When does a Dirac level dive? Critical couplings of the softened Coulomb field 1/(r⁴ + 0.00000016)^(1/4)

In the continuum in three dimensions (ħ = c = 1, unit mass), the radial Dirac equations are G′ + κG/r = (1 + E − V)F and F′ − κF/r = (1 − E + V)G. Here V = −ζf, with f = 1/(r⁴ + 0.00000016)^(1/4). For κ = −1, 1 and −2, bound the ζ at which the lowest level reaches the lower continuum, E = −1. Errors are relative to that ζ.

Bounds are rounded outwards (lower ones down, upper ones up). Errors come from the printed numbers.

At E = −1, eliminating F leaves the form ∫[(G′ + κG/r)²/(ζf) + (2 − ζf)G²] dr, which is positive until the level dives. Completing the square with any y(r) gives ζ ≥ inf L, where L = (2 + y′ − 2κy/r)/((1 + y²)f). Setting the form to zero for a trial G, with averages in G², gives ζ ≤ (1 + √(1 + PK))/P, with P = ⟨f⟩ and K = ⟨(G′/G + κ/r)²/f⟩. From a simple start, and with coefficients from convex optimization, each step adds the term that does best and can be rounded and proved in interval arithmetic, with near ties going to the shorter formula. A few of the others, picked by rank, are compared with it, using unrounded and uncertified optima. The tables give L at a few radii, the lower bound's error, and the time to round and prove it. Errors are measured from the middle of a validated node count's interval.

Take κ = −1.
1. With y = 1, L = (2 + 2/r)/(2f) ≥ 1.05, tightest at r ≈ 0.044.
2. Adding 1/(0.05 + r) removes 82% of the error. That gain would be 99% as large with ln(1 + 100r) and 46% with r/(0.01 + r). With y = 1.5 − 0.07/(0.05 + r), y′ + 2y/r = 3/r − 2.8(1 + 10r)/(r(1 + 20r)²) and L ≥ 1.23, tightest at r ≈ 0.027 and 0.18.
3. Adding r e^(−5r) removes 30% of the error. That gain would be 93% as large with r/(0.04 + r²) and 17% with r/(0.01 + r). With y = 1.9 − 0.095/(0.05 + r) − 4r e^(−5r), y′ + 2y/r = 3.8/r − 3.8(1 + 10r)/(r(1 + 20r)²) + 4(5r − 3)e^(−5r) and L ≥ 1.242, tightest at r ≈ 0.12.
4. Adding e^(−20r) removes 39% of the error. That gain would be 77% as large with r/(0.25 + r²) and 61% with r/(0.005 + r). With y = 2 − 0.131/(0.05 + r) − 2.64r e^(−5r) + 0.62e^(−20r), y′ + 2y/r = 4/r − 5.24(1 + 10r)/(r(1 + 20r)²) + 2.64(5r − 3)e^(−5r) + 1.24(1/r − 10)e^(−20r) and L ≥ 1.253, tightest at r ≈ 0.032, 0.10 and 0.45.
A node count gives 1.27035 < ζ < 1.27036.
step | L(0.01) | L(0.031) | L(0.082) | L(0.23) | L(0.8) | error | time
1 | 2.05 | 1.07 | 1.08 | 1.23 | 1.80 | 17% | 20 ms
2 | 1.610 | 1.234 | 1.255 | 1.235 | 1.499 | 3.2% | 80 ms
3 | 1.517 | 1.249 | 1.251 | 1.272 | 1.338 | 2.2% | 0.1 s
4 | 1.597 | 1.253 | 1.254 | 1.258 | 1.284 | 1.4% | 0.2 s
G = r e^(−14r) has P ≈ 13.1895 and K = ⟨14²/f⟩ ≈ 21.0663, so ζ ≤ 1.342 (5.6%). G = r^(3/2) e^(−11r^(1/3)) has P ≈ 9.91254 and K = ⟨(0.5/r − 11/(3r^(2/3)))²/f⟩ ≈ 13.6165, so ζ ≤ 1.2773 (0.55%).

Take κ = 1.
1. With y = −1, L = (2 + 2/r)/(2f) ≥ 1.05, tightest at r ≈ 0.044.
2. Adding 1/√r removes 78% of the error. That gain would be 93% as large with 1/r. With y = 0.1 − 0.244/√r, y′ − 2y/r = −0.2/r + 0.61/r^(3/2) and L ≥ 1.303, tightest at r ≈ 0.029 and 0.18.
3. Adding r/(0.0004 + r²) removes 74% of the error. That gain would be 76% as large with e^(−20r). With y = 0.57 − 0.535/√r + 0.0454r/(0.0004 + r²), y′ − 2y/r = −1.14/r + 1.3375/r^(3/2) − 113.5(1 + 7500r²)/(1 + 2500r²)² and L ≥ 1.357, tightest at r ≈ 0.017, 0.054 and 0.25.
A node count gives 1.3756 < ζ < 1.3757.
step | L(0.009) | L(0.026) | L(0.064) | L(0.17) | L(0.6) | error | time
1 | 2.26 | 1.11 | 1.07 | 1.17 | 1.60 | 24% | 20 ms
2 | 1.972 | 1.307 | 1.342 | 1.304 | 1.709 | 5.3% | 70 ms
3 | 1.413 | 1.369 | 1.359 | 1.367 | 1.557 | 1.4% | 0.1 s
G = r² e^(−22r) has P ≈ 10.8951 and K = ⟨(3/r − 22)²/f⟩ ≈ 22.8601, so ζ ≤ 1.55 (13%). G = r^(5/2) e^(−16r^(1/3)) has P ≈ 7.88751 and K = ⟨(3.5/r − 16/(3r^(2/3)))²/f⟩ ≈ 12.5343, so ζ ≤ 1.394 (1.3%).

Take κ = −2.
1. With y = 1, L = (2 + 4/r)/(2f) ≥ 2.06, tightest at r ≈ 0.050.
2. Adding r/(0.05 + r) removes 80% of the error. That gain would be 94% as large with ln(1 + 100r). With y = 0.2 + 1.28r/(0.05 + r), y′ + 4y/r = 0.8/r + 128(1 + 16r)/(1 + 20r)² and L ≥ 2.201, tightest at r ≈ 0.031 and 0.20.
3. Adding r/(0.04 + r²) removes 53% of the error. That gain would be 82% as large with r e^(−5r). With y = 0.05 + 1.85r/(0.05 + r) − 0.118r/(0.04 + r²), y′ + 4y/r = 0.2/r + 185(1 + 16r)/(1 + 20r)² − 14.75(1 + 15r²)/(1 + 25r²)² and L ≥ 2.22, tightest at r ≈ 0.029 and 0.12.
A node count gives 2.2368 < ζ < 2.2369.
step | L(0.02) | L(0.039) | L(0.085) | L(0.2) | L(0.6) | error | time
1 | 2.40 | 2.07 | 2.09 | 2.20 | 2.60 | 7.9% | 20 ms
2 | 2.310 | 2.213 | 2.235 | 2.202 | 2.344 | 1.6% | 60 ms
3 | 2.285 | 2.233 | 2.228 | 2.232 | 2.228 | 0.75% | 0.1 s
G = r² e^(−29r) has P ≈ 14.2092 and K = ⟨29²/f⟩ ≈ 72.7091, so ζ ≤ 2.334 (4.3%). G = r^(5/2) e^(−17r^(1/3)) has P ≈ 9.37860 and K = ⟨(0.5/r − 17/(3r^(2/3)))²/f⟩ ≈ 42.8834, so ζ ≤ 2.248 (0.50%).

The local and trial bounds alone prove that κ = −1 dives before κ = 1, and prove that κ = 1 dives before κ = −2. With ζ = Z/137, they put the critical charge for κ = −1 between 171.6 and 175.0.